The best shape of cluster for the Hubbard model on the square bilayer at n = 3/4

Spin-½ electrons move on an infinite two-dimensional lattice with sites A and B in each cell. Each cell's bonds, with the far end's cell offset in brackets, are of two types:
  α: A–A(1,0), B–B(1,0), A–A(0,1), B–B(0,1), with t = 1
  β (between the layers): A–B, with t = 2
Each site has five bonds.

  H = −Σ_bonds t T_ij + Σ_sites U d_i,

with T_ij = Σ_σ (c†_iσ c_jσ + h.c.), n_i = n_i↑ + n_i↓ and d_i = n_i↑ n_i↓. Here U = 3. There are n = 3/4 electrons per site, or 3/2 per cell, and e is the ground-state energy per site.

Which of these clusters of six sites gives the highest lower bound on e? Sites are named by position, so B10 is site B of cell (1,0).
  (a) A00 B00 A01 A11 A20 A21
  (b) A01 A02 A10 A11 B11 A21
  (c) A00 A01 B01 A02 B10 B11
  (d) A01 A10 A11 B11 A12 A21
  (e) A01 B01 A02 A10 A11 B11
  (f) A01 B01 A10 A11 B11 A12
  (g) A00 B00 A01 A10 A11 B11
  (h) A00 B00 A01 B01 A10 A11
  (i) A00 B00 A01 B01 A10 B10

Bounds are rounded outwards (lower ones down, upper ones up). Gaps come from the printed numbers.

Averaging a ground state over the lattice's symmetries keeps its energy and gives equivalent terms equal means. All sites are equivalent. So if a cluster operator h has the same total coefficient, for each type of term, as one cell of H − μ Σ n_i, then 2e − 1.5μ = ⟨h⟩, which is at least the lowest level λ of h over all sectors of particle number and Sᶻ. Each bound has its own best μ, and a cluster's means refer to a mixture of the lowest states of h with the right density. A cell has four α bonds and one β bond, so with the sites numbered as listed, equal weights are:
cluster | bonds | shape | weight of a bond (α, β) | of a site
(a) | α 13 34 46 56, β 12 | path | 1, 1 | 1/3
(b) | α 12 14 34 46, β 45 | tree | 1, 1 | 1/3
(c) | α 12 24 36 56, β 23 | tree | 1, 1 | 1/3
(d) | α 13 23 35 36, β 34 | star | 1, 1 | 1/3
(e) | α 13 15 26 45, β 12 56 | 4-ring, two dangling sites | 1, 1/2 | 1/3
(f) | α 14 25 34 46, β 12 45 | 4-ring, two dangling sites | 1, 1/2 | 1/3
(g) | α 13 14 35 45, β 12 56 | 4-ring, two dangling sites | 1, 1/2 | 1/3
(h) | α 13 15 24 36 56, β 12 34 | two 4-rings | 4/5, 1/2 | 1/3
(i) | α 13 15 24 26, β 12 34 56 | two 4-rings | 1, 1/3 | 1/3

Upper bounds come from trial states. Uncorrelated sites, filled at random so as to minimize just the on-site terms, have energy 0. A Hartree–Fock state with no appreciable local spins and about equal densities on all sites gives e ≤ −1.7870. Separate strips holding 4/5 of the bonds, in matrix-product states of bond dimension 50, give e ≤ −1.7162. A gap is the distance from a lower bound to −1.7870, relative to the energy 1.7870 gained over the uncorrelated sites.

Each bound is at its best μ. N lists the particle numbers in one optimal mixture, with uncertified probabilities.
cluster | equal weights | optimized weights | gap | N | seconds
(a) | −3.5873 | −3.3782 | 89% | 4 (0.50), 5 (0.50) | 0.4
(b) | −3.1821 | −2.6045 | 46% | 2 (0.005), 3 (0.018), 4 (0.622), 5 (0.252), 6 (0.047), 7 (0.040), 8 (0.014), others (0.002) | 0.7
(c) | −3.3062 | −2.9830 | 67% | 4 (0.594), 5 (0.312), 6 (0.094) | 0.5
(d) | −2.6100 | −2.3853 | 33% | 2 (0.039), 3 (0.100), 4 (0.333), 5 (0.429), 6 (0.062), 7 (0.027), 8 (0.009), others (0.001) | 0.4
(e) | −2.8149 | −2.6439 | 48% | 4 (0.50), 5 (0.50) | 0.4
(f) | −2.7793 | −2.5509 | 43% | 4 (0.67), 5 (0.16), 6 (0.17) | 0.5
(g) | −2.8565 | −2.7781 | 55% | 4 (0.50), 5 (0.50) | 0.2
(h) | −2.6307 | −2.5272 | 41% | 4 (0.50), 5 (0.50) | 0.3
(i) | −2.6406 | −2.5704 | 44% | 4 (0.50), 5 (0.50) | 0.2

Cluster (d) is best either way. More bonds do not settle it: (h) has 7, against 5 in (d). Reweighting helps (b) most, by 0.5776.

The weights of (a), at μ = −1.39, round to
  h = −2 T_13 − 1.39 T_34 − 0.4 T_46 − 0.21 T_56 − 2 T_12 + 2.43 d_1 + 0.82 d_2 + 1.77 d_3 + 0.66 d_4 + 0.04 d_5 + 0.28 d_6 + 1.13 n_1 + 0.61 n_2 + 0.49 n_3 + 0.45 n_4 + 0.1 n_6.
With 0, 1, 2, … electrons the lowest levels are about 0.00, −2.25, −4.04, −4.40, −4.670, −4.673, −4.626, −4.17, −3.59, −1.50, 0.84, 5.79, 11.56. The proved minimum gives e ≥ [−4.6730 − 1.39 × 1.5]/2 = −3.3790. A separate certificate, not shown, has less rounded coefficients, and its own minimum over all particle numbers gives −3.3782.

The weights of (h), at μ = −0.41, round to
  h = −1.3 T_13 − 1.72(T_15 + T_36)/2 − 0.56 T_24 − 0.42 T_56 − 2(T_12 + T_34)/2 + 3.86(d_1 + d_3)/2 + 1.22(d_2 + d_4)/2 + 0.92(d_5 + d_6)/2 − 0.11(n_1 + n_3)/2 + 0.43(n_2 + n_4)/2 + 0.5(n_5 + n_6)/2.
The levels are about 0.00, −2.24, −4.12, −4.32, −4.441, −4.438, −4.34, −3.34, −2.22, −0.98, 0.41, 3.79, 7.64. The proved minimum gives e ≥ [−4.4413 − 0.41 × 1.5]/2 ≥ −2.5282. A separate certificate with less rounded coefficients gives −2.5272.

For (d), at μ = 0.22, h is the sum over rows of the coefficient times the average of the operators.
operators | equal share | mean at equal shares (uncertified) | optimized coefficient, rounded
d_i, total 6:
  d_1, d_2, d_5, d_6 | 2/3 | 0.03 | 0
  d_3 | 1/6 | 0.22 | 4.65
  d_4 | 1/6 | 0.06 | 1.35
n_i, total −0.44:
  n_1, n_2, n_5, n_6 | 2/3 | 0.75 | 0
  n_3 | 1/6 | 0.96 | −0.08
  n_4 | 1/6 | 0.53 | −0.36
The terms that leave no choice add −4(T_13 + T_23 + T_35 + T_36)/4 − 2 T_34.
The levels are about 0.00, −2.96, −5.101, −5.101, −5.101, −5.101, −5.101, −5.101, −5.101, −5.100, −4.74, −0.91, 5.12. The proved minimum gives e ≥ [−5.1007 + 0.22 × 1.5]/2 ≥ −2.3854. A separate certificate with less rounded coefficients gives −2.3853. Equal weights let ⟨n_3⟩ exceed ⟨n_4⟩ by 0.43, and the optimum brings both to about 0.75.

The gap 0.5983 of (d) splits among the terms of H by the difference of their uncertified means:
term | coefficient per site | mean in the bound | in the best trial state | part of the gap
T_ij on α bonds | −2 | 0.6837 | 0.5040 | 0.359
T_ij on β bonds | −1 | 1.3095 | 1.2009 | 0.109
d_i | 3 | 0.0972 | 0.1406 | 0.130

Two shapes can share H, each adding its own λ. Pairing (d) with (i) gives −2.3803, with (h) −2.3835, with (f) −2.3839 and with (e) −2.3843, and pairing it with (a), (b), (c) or (g) gains nothing at this precision.

Result: −2.3803 ≤ e ≤ −1.7870, a gap of 33%. The lower bound comes from pairing (d) with (i), by a separate certificate that is not shown.

With U set to zero, the optimized bounds become (a) −3.7565, (b) −2.9581, (c) −3.3457, (d) −2.7387, (e) −2.9968, (f) −2.9141, (g) −3.1431, (h) −2.8773 and (i) −2.9143, so the lead is unchanged.